A particle in a floor plan of 14 rectangles

· · · A B
· · · C D
E F G H I
J K L · ·
M N · · ·

The columns are 1, 3, 2, 1 and 2 wide, and the rows, from the top, 1, 2, 2, 4 and 1 high. Bound the lowest eigenvalue λ of the continuum −∇² in the lettered region, with ψ = 0 on its walls. Where is the coarse lower bound's slack?

Bounds are rounded outwards (lower ones down, upper ones up). Gaps come from the printed bounds.

Enlarging the region lowers λ, so the enclosing 9×10 box gives λ ≥ π²(1/81 + 1/100) ≥ 0.2205. Rounding it into a disc of the same area 55 also lowers it (Faber–Krahn), so λ ≥ 2.4048²π/55 ≥ 0.3303. Along a wall-to-wall chord of length ℓ, the kinetic energy is at least π²/ℓ² per unit probability. Summed over the axis-parallel chords through a point, 1/ℓ² is 1/81 + 1/49 = 130/3969 in E and F; 1/81 + 1/36 = 13/324 in G; 1/49 + 1/36 = 85/1764 in J and K; 1/81 + 1/25 = 106/2025 in H and I; 1/36 + 1/36 = 1/18 in L; 1/49 + 1/16 = 65/784 in M and N; and no less in A, B, C and D. So λ ≥ 130π²/3969 ≥ 0.3232.

The inscribed 6×6 rectangle EFGJKL gives λ ≤ π²/18 ≤ 0.5484. A better trial state mixes the normalized ground states of two rectangles, each extended by zero: u₁ on EFGJKL (6×6, level 0.5484) and u₂ on EFJKMN (4×7, level 0.8183). Where they overlap, (∫uᵢuⱼ, ∫∇uᵢ·∇uⱼ) is (0.781, 0.372) for u₁u₂. These are rounded to the safe side, and ψ = 5u₁ + u₂ has ∫ψ² ≥ 33.81 and ∫|∇ψ|² ≤ 18.2483, so λ ≤ 0.5398.

Hersch's method gives each shared edge its own number p, and adds p∫ψ² over that edge to the energy on one side and −p∫ψ² on the other, which changes nothing in total. Each rectangle then separates into intervals with these Robin coefficients at their ends (∞ at walls), and λ is at least the lowest rectangle's level. The table gives each interval's two coefficients and its ground state, with rounded constants and coordinates measured within the rectangle, and adds up the exact levels, each rounded down.

rectangle | x ends: ground state | y ends: ground state | level ≥
A | (∞, −1.22): sinh(0.831x) | (−0.57, ∞): sin(1.09(1−y)) | −0.690 + 1.184 = 0.494
B | (1.22, ∞): sin(1.19(2−x)) | (−1.29, ∞): sinh(0.960(1−y)) | 1.404 − 0.923 = 0.481
C | (∞, 0.21): sin(1.69x) | (−1.54, 0.57): cosh(1.54(2−y) + 0.39) | 2.870 − 2.381 = 0.489
D | (−0.21, ∞): sin(0.623(2−x)) | (−0.27, 1.29): sin(0.309(2−y) + 0.23) | 0.387 + 0.095 = 0.482
E | (∞, −0.91): sin(0.515x) | (−0.34, ∞): sin(0.475(2−y)) | 0.265 + 0.225 = 0.490
F | (0.91, 0.22): sin(0.496x + 0.50) | (−0.33, ∞): sin(0.488(2−y)) | 0.246 + 0.238 = 0.484
G | (−0.22, 0.97): sin(0.327(2−x) + 0.32) | (−0.22, ∞): sin(0.613(2−y)) | 0.106 + 0.375 = 0.481
H | (−0.97, 0.72): cosh(1.01(1−x) + 0.89) | (∞, 1.54): sin(1.23y) | −1.029 + 1.520 = 0.491
I | (−0.72, ∞): sinh(0.600(2−x)) | (∞, 0.27): sin(0.927y) | −0.361 + 0.859 = 0.498
J | (∞, −0.89): sin(0.568x) | (0.75, 0.34): sin(0.430y + 0.52) | 0.322 + 0.184 = 0.506
K | (0.89, 0.33): sin(0.530x + 0.54) | (1.06, 0.33): sin(0.450y + 0.40) | 0.281 + 0.202 = 0.483
L | (−0.33, ∞): sin(0.488(2−x)) | (∞, 0.22): sin(0.497y) | 0.238 + 0.246 = 0.484
M | (∞, −1.07): sinh(0.461x) | (∞, −0.75): sin(0.845y) | −0.213 + 0.713 = 0.500
N | (1.07, ∞): sin(0.828(3−x)) | (∞, −1.06): sinh(0.427y) | 0.685 − 0.183 = 0.502

Hence λ ≥ 0.481, set by B and G. Subdividing tightens this. Each row below uses the optimal p on its grid for the lower bound, and Rayleigh–Ritz with piecewise biquadratic functions for the upper one. Graded parts grow as 1:3:5:… from both ends.

parts per side | numbers p | functions | lower | upper | gap/upper | time
1 | 18 | 37 | 0.484 | 0.505 | 4.2% | 6 ms
2 equal | 92 | 185 | 0.4915 | 0.5014 | 2.0% | 20 ms
4 equal | 408 | 817 | 0.4954 | 0.5004 | 1.0% | 40 ms
8 equal | 1712 | 3425 | 0.4976 | 0.5000 | 0.48% | 0.1 s
8 graded | 1712 | 3425 | 0.4986 | 0.4998 | 0.24% | 0.1 s
16 graded | 7008 | 14017 | 0.49936 | 0.49967 | 0.062% | 0.7 s

The certificate's 0.481 closes 89% of the gap between Faber–Krahn's 0.3303 and the upper bound 0.49967.

With undivided rectangles, the best p makes all 14 levels equal, and their Lagrange multipliers act as probabilities. On the best trial state the 14 inequalities have a total slack of 0.49967 − 0.484 ≈ 0.016. The shares, uncertified, are:

rectangle | multiplier | trial probability | slack
K | 64.7% | 65.5% | 48.1%
L | 15.3% | 14.8% | 14.1%
F | 11.0% | 12.1% | 0.9%
G | 4.5% | 3.6% | 24.1%
J | 2.5% | 2.6% | 0.6%
N | 1.1% | 0.8% | 7.1%
H | 0.3% | 0.1% | 4.7%
the other seven together | 0.6% | 0.5% | 0.4%